Dicke model of 10 qubits with a direct dipole coupling

N = 10 qubits with Pauli matrices X, Y, Z couple to an untruncated mode through q = a + a† and y = ΣXᵢ/√N. In units of a's quantum,
H = a†a + 0.75ΣZᵢ + 0.5qy + 0.25y².
Enclose the ground energy E over all spin sectors, and ⟨q²⟩.

Bounds are rounded outwards (lower ones down, upper ones up), and product states' energies are rounded up. Gaps come from the printed numbers.

With |A|² = A†A, a†a = |a − a†|²/4 + q²/4 − 1/2, so the commuting coordinates x = (q, y) have the potential xᵀKx/4, with K = [1, 1; 1, 1]. The qubits' splitting is Δ = 1.5. If their total spin were an oscillator (Holstein–Primakoff), the squared frequencies would be the eigenvalues of diag(1, 1.5)(K + diag(0, 1.5)), so z² − 4.75z + 2.25 = 0 and z ≈ 0.534, 4.22. The unrounded roots estimate E as (Σ√z − 2.5)/2 − 7.5 ≈ −7.35806. A product state with ⟨X⟩ = 0, and each mode in its best Gaussian state, gives E ≤ −7.25000. Ritz's method on 891 permutation-symmetric states about it gives E ≤ −7.35789, a gain of C ≈ 0.108.

From below, subtract |A|²/4 for one operator A on each mode and each qubit, as if the ground state were a Gaussian in x.
For a: A = (a − a†) + 0.89q + 0.36y. Its commutator leaves (0.89 − 1)/2 = −0.055.
For a qubit: A = −icY + 1.2(X − y/√10) + (0.44q + 1.51y)/√10. Its own X has the weight 1.2 + (1.51 − 1.2)/10 = 1.231, so c = 1.5/1.231 ≈ 1.218522 makes the commutator supply 0.75Z. In the sum over the group, Σ(X − y/√N)² = N − y² and its cross terms cancel, so the group costs 10(c² + 1.2²)/4 ≤ 7.31199.
Let W's rows be the linear forms in x that end each A. What is left of K is
K + diag(0, 1.2²) − WᵀW = [0.0143, 0.0152; 0.0152, 0.0303].
That is positive semidefinite, with the nonzero pivots 0.014, 0.014, so E ≥ −0.055 − 7.31199 = −7.36699.

With more digits, and with parts of W left out:
restriction | lower bound | gap/C | time
no x in the mode's A (adiabatic) | −7.780 | 3.9 | 10 ms
W diagonal | −7.838 | 4.4 | 10 ms
no q in the qubits' A | −7.501 | 1.3 | 10 ms
no y in the mode's A | −7.397 | 0.36 | 10 ms
no restriction | −7.35836 | 0.0044 | 10 ms
The oscillator estimate lies inside the enclosure.

Re-optimized squares give H + 0.01q² ≥ −7.3459 and H − 0.01q² ≥ −7.37125. Subtracting E ≤ −7.35789 and dividing shows 1.199 ≤ ⟨q²⟩ ≤ 1.336 in the ground state, where a's vacuum has 1.

With one thing changed, and C taken afresh in each row:
change | product state's ⟨X⟩ | its energy | oscillator estimate | E | gap/C
mode–qubit couplings × 0.25 | 0 | −7.250000 | −7.285908 | [−7.284168, −7.284085] | 0.0024
× 0.5 | 0 | −7.25000 | −7.29877 | [−7.29739, −7.29726] | 0.0028
× 0.75 | 0 | −7.25000 | −7.32175 | [−7.32101, −7.32079] | 0.0031
× 1.5 | 0 | −7.2500 | −7.5278 | [−7.5316, −7.5223] | 0.034
× 2 | 0.875 | −9.314 | unstable | [−9.588, −9.379] | 3.2
each N × 4 | 0 | −29.75000 | −29.85806 | [−29.85814, −29.85801] | 0.0012
each N × 20 | 0 | −149.750000 | −149.858059 | [−149.858075, −149.858050] | 2.3e-4